Energy bounds for the spin-½ Heisenberg chain with period-doubling bonds

An infinite chain has spins Sₙ of length ½ (ħ = 1). A bond of type A adds 0.5 Sₙ·Sₙ₊₁ to H, and one of type B adds Sₙ·Sₙ₊₁. The letters are those of the infinite word that A → AB, B → AA generates. Bound the ground-state energy per site, e.

Bounds are rounded outwards (lower ones down, upper ones up). Gaps come from the printed bounds.

The word begins ABAAABABABAAABAAABAAABAB. The letter counts transform by [[1, 2], [1, 0]], with leading eigenvalue 2, so A and B have frequencies 2/3 and 1/3. Counting longer words in the substituted ones gives theirs likewise. Share each term equally among the windows of three spins that hold it. H is the sum of the windows' operators, so e is at least the mean of their lowest levels.

bonds | frequency | operator | lowest level
AA | 1/3 | 0.25 S₁·S₂ + 0.25 S₂·S₃ | −0.25
AB | 1/3 | 0.25 S₁·S₂ + 0.5 S₂·S₃ | −(3 + 2√3)/16 ≈ −0.4040
BA | 1/3 | 0.5 S₁·S₂ + 0.25 S₂·S₃ | −(3 + 2√3)/16 ≈ −0.4040

So e ≥ −0.3527.

On four spins equal shares give −0.3699. Shares may depend on the word, if they still add up along the chain. These optimized and rounded ones do better:

bonds | frequency | operator | lowest level
AAA | 1/6 | 0.1 S₁·S₂ + 0.3 S₂·S₃ + 0.1 S₃·S₄ | −(5 + 2√7)/40 ≈ −0.2573
AAB | 1/6 | 0.1 S₁·S₂ + 0.4 S₂·S₃ + 0.5 S₃·S₄ | −(5 + 2√7)/20 ≈ −0.5146
ABA | 1/3 | 0 | 0
BAA | 1/6 | 0.5 S₁·S₂ + 0.4 S₂·S₃ + 0.1 S₃·S₄ | −(5 + 2√7)/20 ≈ −0.5146
BAB | 1/6 | 0.5 S₁·S₂ + 0.5 S₂·S₃ + 0.5 S₃·S₄ | −(3 + 2√3)/8 ≈ −0.8080

So e ≥ −0.3491.

On five spins equal shares give −0.3428. These optimized and rounded ones do better:

bonds | frequency | operator | lowest level
AAAB | 1/6 | 0.05 S₁·S₂ + 0.15 S₂·S₃ + 0.1 S₃·S₄ + 0.05 S₄·S₅ | −0.1678
AABA | 1/6 | 0.1 S₁·S₂ + 0.2 S₂·S₃ + 0.45 S₃·S₄ + 0.15 S₄·S₅ | −0.4444
ABAA | 1/6 | 0.15 S₁·S₂ + 0.45 S₂·S₃ + 0.2 S₃·S₄ + 0.1 S₄·S₅ | −0.4444
ABAB | 1/6 | 0.15 S₁·S₂ + 0.45 S₂·S₃ + 0.1 S₃·S₄ + 0.05 S₄·S₅ | −0.3923
BAAA | 1/6 | 0.05 S₁·S₂ + 0.1 S₂·S₃ + 0.15 S₃·S₄ + 0.05 S₄·S₅ | −0.1678
BABA | 1/6 | 0.05 S₁·S₂ + 0.1 S₂·S₃ + 0.45 S₃·S₄ + 0.15 S₄·S₅ | −0.3923

So e ≥ −0.3349.

From above, cut the chain into blocks in symmetrized ground states, so that cut bonds average to zero. For example, open blocks have ground energies −0.375 for A, −0.750 for B, −0.808 for AAA, −1.161 for AAB, −1.000 for ABA and −1.526 for BAB. Optimized cuts give e ≤ −0.312 for blocks of up to 2 spins, −0.320 for 4, −0.3236 for 6, −0.3255 for 8, −0.3260 for 10, −0.3266 for 12 and −0.3270 for 14. With up to six, the main blocks are BAAAB (36% of the spins), AABAB (17%) and BABAA (17%). After 10 substitutions A and B become blocks of 1024 and 1024 spins that tile the chain with the frequencies of A and B. On them, matrix-product states of bond dimension 16 have energies of at most −337.15 and −337.15, so the mean energy over the mean length gives e ≤ −0.3292.

In the optimized lower bounds below, each window may pass to the next any operator on their common spins, which can beat the shares printed above. A gap is the distance to −0.3292, as a fraction of |e| ≈ 0.3292.

spins | words | equal shares | gap | optimized | gap | time
3 | 3 | −0.3527 | 7.1% | −0.3527 | 7.1% | 0.05 s
4 | 5 | −0.3699 | 12% | −0.3491 | 6.0% | 0.1 s
5 | 6 | −0.3428 | 4.1% | −0.3344 | 1.6% | 0.2 s
6 | 8 | −0.348 | 5.7% | −0.3340 | 1.5% | 0.4 s
7 | 10 | −0.3387 | 2.9% | −0.3310 | 0.55% | 0.9 s
8 | 11 | −0.341 | 3.6% | −0.3310 | 0.55% | 5 s

Hence −0.3310 ≤ e ≤ −0.3292. The lower bound comes from the optimized windows of seven spins in this table, by a separate certificate that is not printed.